Four strictly correlated electrons in a harmonic wire

On a continuous line, ρ is the density of oscillator levels of unit length, occupied by 2 in n = 0, 1 in n = 1 and 1 in n = 3. Pairs at distance d repel with w = 1/d − 1/√(d² + 16). V is the least mean repulsion of any plan, a joint distribution of the four positions with density ρ.

Bounds on the repulsion are rounded outwards (lower ones down, upper ones up), but the terms of a sum to the nearest. Gaps come from the printed numbers.

Let N(x) be the mean number to the left of x. For falling, convex w, Seidl's plan is optimal (Colombo, De Pascale and Di Marino): draw t uniformly from (0, 1), and put the electrons where N(x) = t, t + 1, t + 2 and t + 3. It keeps the count in every interval as steady as whole numbers allow. Here the electrons' territories meet at x = −0.81, 0.00 and 0.81.

To bound its energy, cut t into K equal slices. Since w is convex, a pair's mean repulsion in a slice is at least w at its mean distance (Jensen), and at most the chord of w there, drawn across all distances that the positions' ranges allow (w at the least, if they are unbounded). For K = 5, with the chords from unrounded positions:
t | ranges of the positions | mean positions | repulsion ≥ | ≤
0 to 0.2 | −∞ to −2.10, −0.81 to −0.64, 0.00 to 0.17, 0.81 to 1.00 | −2.4553, −0.7227, 0.0880, 0.8979 | 0.348 + 0.182 + 0.107 + 0.988 + 0.385 + 0.990 ≥ 3.00 | 3.43
0.2 to 0.4 | −2.10 to −1.67, −0.64 to −0.49, 0.17 to 0.34, 1.00 to 1.27 | −1.87958, −0.56735, 0.25761, 1.12579 | 0.525 + 0.247 + 0.133 + 0.967 + 0.360 + 0.908 ≥ 3.14 | 3.33
0.4 to 0.6 | −1.67 to −1.27, −0.49 to −0.34, 0.34 to 0.49, 1.27 to 1.67 | −1.46, −0.42, 0.42, 1.46 | 0.720 + 0.306 + 0.141 + 0.946 + 0.306 + 0.720 ≥ 3.13 | 3.35
0.6 to 0.8 | −1.27 to −1.00, −0.34 to −0.17, 0.49 to 0.64, 1.67 to 2.10 | −1.12579, −0.25761, 0.56735, 1.87958 | 0.908 + 0.360 + 0.133 + 0.967 + 0.247 + 0.525 ≥ 3.14 | 3.33
0.8 to 1 | −1.00 to −0.81, −0.17 to 0.00, 0.64 to 0.81, 2.10 to ∞ | −0.8979, −0.0880, 0.7227, 2.4553 | 0.990 + 0.385 + 0.107 + 0.988 + 0.182 + 0.348 ≥ 3.00 | 3.43

Averaging over the slices, with the last upper bound standing for V in gap/V:
K | V ≥ | V ≤ | gap/V | time
1 | 2.91 | no bound | – | 0.02 s
2 | 3.04 | 5.23 | 71% | 0.02 s
5 | 3.082 | 3.374 | 9.4% | 0.04 s
20 | 3.0921 | 3.1148 | 0.73% | 0.2 s
100 | 3.09315 | 3.09485 | 0.055% | 0.8 s
500 | 3.093246 | 3.093424 | 0.0058% | 4 s

The dual certificate is the Kantorovich potential u, whose slope at x is the leftward force from the other electrons when one is at x. With u(−∞) = 0, uncertified and from unrounded positions:
x | ρ | N(x) | the others | u′ | u
−3 | 0.048 | 0.011 | −0.8, 0.0, 0.8 | 0.32 | 0.45
−2.5 | 0.22 | 0.071 | −0.7, 0.1, 0.9 | 0.50 | 0.65
−2 | 0.45 | 0.244 | −0.6, 0.2, 1.0 | 0.76 | 0.96
−1.5 | 0.49 | 0.480 | −0.4, 0.4, 1.4 | 1.21 | 1.44
−1 | 0.90 | 0.799 | −0.2, 0.6, 2.1 | 1.89 | 2.22
−0.5 | 1.3 | 1.389 | −1.7, 0.3, 1.3 | 1.05 | 3.02
0.5 | 1.3 | 2.611 | −1.3, −0.3, 1.7 | −1.05 | 3.02
1 | 0.90 | 3.201 | −2.1, −0.6, 0.2 | −1.89 | 2.22
1.5 | 0.49 | 3.520 | −1.4, −0.4, 0.4 | −1.21 | 1.44
2 | 0.45 | 3.756 | −1.0, −0.2, 0.6 | −0.76 | 0.96
2.5 | 0.22 | 3.929 | −0.9, −0.1, 0.7 | −0.50 | 0.65
3 | 0.048 | 3.989 | −0.8, 0.0, 0.8 | −0.32 | 0.45